Zero-range trimers of one atom each of ¹³³Cs, ⁸⁸Sr and ⁶Li

One atom each of ¹³³Cs, ⁸⁸Sr and ⁶Li are at rest in the continuum, with orbital angular momentum L = 0. Units are such that ħ²/2m = 6/133, 3/44 and 1. The ¹³³Cs–⁶Li and ⁸⁸Sr–⁶Li pairs alone have zero-range s-wave forces, which act only while the third particle's wave number q is below Λ = 1. The scattering length is a₁ = −50, −100, −1000, ∞, 1000, 100 or 10 for the first, with a₂ = 30. Enclose the trimers' energies E = −B.

Bounds and ranges are rounded outwards (lower ends down, upper ends up), with λ and each entry of Schur's maximum rounded up. Percentage excesses come from the printed bounds.

Counting levels. Below the dimer threshold, the number of levels under −B equals the number of eigenvalues above 1 of the Skorniakov–Ter-Martirosian kernel K(q, q′) on 0 < q < Λ (Birman–Schwinger). With k = ħ²/2m, a pair ij and its spectator l have kinetic energy κp² + νq², where κ = kᵢ + kⱼ and ν = kₗ + kᵢkⱼ/κ, and d(q) is the pair's inverse scattering amplitude. Passing a particle k from a pair κ to a pair κ′ contributes w/(π sin φ) times the Legendre function Q₀(z) = artanh(1/z), where sin φ = k/√(κκ′) and w counts the exchanges:
¹³³Cs–⁶Li has κ = 139/133 and ν ≈ 0.1113, so d₁(q) = √(0.1065q² + (133/139)B) − 1/a₁;
⁸⁸Sr–⁶Li has κ = 47/44 and ν ≈ 0.1089, so d₂(q) = √(0.1020q² + (44/47)B) − 1/a₂;
w = 1 and sin φ ≈ 0.9464 give K₁₂ ≈ 0.3363 Q₀[((47/44)q² + (139/133)q′² + B)/(2qq′)]/√(d₁(q) d₂(q′)).
K is symmetric, and its other blocks vanish. These decimals are rounded, and everything is calculated from the unrounded κ, ν and sin φ.

Scale invariance. At B = 1/a = 0 and without the cut-off, each block multiplies q^(is − 1/2) by 2w sinh(φs)/[s sin 2φ cosh(πs/2)], with q measured in units of √κ. At s = 0 these form the matrix [0, 4.0647; 4.0647, 0], whose top eigenvalue is at most λ = 4.065. It falls to 1 at s₀ ∈ [1.78940, 1.78941], so when every a is infinite there is an Efimov tower, with energy ratios tending to exp(2π/s₀) ≈ 33.49. Since Q₀ is positive and falls as B grows, Schur's test rules out levels below −B if d(q) ≥ λq√(ν/κ) for all q < Λ. Take a₁ = ∞, where the threshold is at B ≈ 0.001187. The worst q is Λ, so B ≤ max of κ(λΛ√(ν/κ) + 1/a)² − νΛ², that is of 1.73 and 1.79.

Sharper tests. A trace of K² or K⁴ below 1 also excludes levels. For two-sided bounds, K is interpolated at n Gauss points on each of about 7 panels (more at shallower depths). Analyticity bounds the error in the Hilbert–Schmidt norm by a δ ∝ 3⁻ⁿ, and no eigenvalue moves by more. For the lowest level:
test | B ≥ | B ≤ | its excess over the best lower bound | time
Schur's test | – | 1.79 | 2970% | <0.01 s
tr K² < 1 | – | 0.113 | 94% | 0.07 s
tr K⁴ < 1 | – | 0.0815 | 40% | 0.09 s
n = 7, δ ≈ 0.11 | 0.043 | 0.079 | 36% | 0.1 s
n = 10, δ ≈ 0.0041 | 0.0576 | 0.0590 | 1.2% | 0.1 s
n = 14, δ ≈ 5.1×10⁻⁵ | 0.058291 | 0.058308 | 0.014% | 0.2 s
n = 19, δ ≈ 2.1×10⁻⁷ | 0.05829973 | 0.05829987 | 0.00024% | 0.2 s
At that level K's largest eigenvalues in size are about −1.000, 1.000, 0.189, −0.189 and 0.050; all but the 1 are slack in the traces. As the depth below threshold shrinks, the three highest eigenvalues rise (uncertified; the trace runs over all, unrounded):
depth | first | second | third | tr K²
6 | 0.0131 | 3.8×10⁻⁵ | 1.7×10⁻⁷ | 0.0003448
0.6 | 0.1903 | 0.00967 | 0.00074 | 0.07262
0.06 | 0.9764 | 0.1812 | 0.0477 | 1.977
0.006 | 2.096 | 0.6796 | 0.2695 | 9.891
0.0006 | 2.974 | 1.257 | 0.5746 | 21.76
6×10⁻⁶ | 3.741 | 1.766 | 0.8448 | 36.23
6×10⁻⁸ | 3.858 | 1.835 | 0.8802 | 38.68

The spectrum, with n = 19 (14 for the last column) and up to five levels. Depths are measured from the threshold.
a₁ | threshold B | depths of the levels | any other is shallower than
−50 | 0.001187 | [0.05334, 0.05335]; [0.001173, 0.001174] | 1×10⁻⁷
−100 | 0.001187 | [0.05519, 0.05520]; [0.001442, 0.001443] | 1×10⁻⁷
−1000 | 0.001187 | [0.05691, 0.05692]; [0.001729, 0.001730] | 1×10⁻⁷
∞ | 0.001187 | [0.05711, 0.05712]; [0.001763, 0.001764] | 1×10⁻⁷
1000 | 0.001187 | [0.05730, 0.05731]; [0.001799, 0.001800] | 1×10⁻⁷
100 | 0.001187 | [0.05908, 0.05909]; [0.002146, 0.002147] | 1×10⁻⁷
10 | 0.01045 | [0.07086, 0.07087]; [0.001293, 0.001294] | 1×10⁻⁶